Ground state of 3 logarithmic charges on the half-line x > −6 beside 2 fixed charges

3 classical unit charges move on the half-line x > −6, with the pair energy −ln|x − x′|. Each also has the energy U(x) = (1/2)x − 3 ln|x + 6| − 2 ln|x|, from a uniform field, a charge 3 fixed at −6 and a charge 2 fixed at 0. Find the lowest energy E₀, and how many charges lie on each side of 0.

Bounds, including the cost of any other n, are rounded outwards (lower ones down, upper ones up). Gaps come from the printed bounds.

With the order fixed, and the number n of charges left of 0, every term is convex, so the energy lies above its tangent plane and a stationary point is that sector's minimum. Following Stieltjes, let y = Π(x − x_i). The force on x_i from the other mobile charges is y″/(2y′), and must equal U′ = 1/2 − 3/(x + 6) − 2/x. So (x² + 6x)y″ + (−x² + 4x + 24)y′ vanishes at all 3 zeros of y, and is a multiple of y. The leading power fixes the factor as −3x + λ, with λ still free.

Moving −3xy to the left leaves a tridiagonal eigenvalue problem for λ:
1 ↦ 3x
x ↦ 2x² + 4x + 24
x² ↦ x³ + 10x² + 60x
x³ ↦ 18x³ + 108x²
The leading minors of λ minus this matrix, by the three-term recursion, are
λ
λ² − 4λ − 72
λ³ − 14λ² − 152λ + 720
λ⁴ − 32λ³ − 8λ² + 3888λ − 5184

The last has 4 real roots. Each gives a y with a different n, as isolating its zeros in interval arithmetic shows, so every sector is covered. Σx and E use the unrounded zeros.
λ | Σx | zeros | n | E, at least
−10.286 | 28.286 | 4.007, 8.713, 15.567 | 0 | −28.5633
1.357 | 16.643 | −3.544, 6.57, 13.617 | 1 | −29.524571
13.582 | 4.418 | −4.149, −2.403, 10.97 | 2 | −27.2289
27.347 | −9.347 | −4.522, −3.166, −1.66 | 3 | −21.4768
Each sector attains its E, so −29.524571 ≤ E₀ ≤ −29.524570, with n = 1. Any other n costs at least 0.96 more. For n = 1, y ≈ x³ − 16.64x² + 17.93x + 317.1.

Cluster bounds, for comparison. Averaging over all subsets of m charges, E is 6/(m(m − 1)) times the mean energy of a subset in the weaker field tU, with t = (m − 1)/2. The same equation gives a subset's minimum. The last column is the gap per pair, relative to the unit coupling.
m | t | best positions | minimum | factor | lower bound | gap
2 | 1/2 | −3.516, 10.893 | −10.07420 | 3 | −30.223 | 23%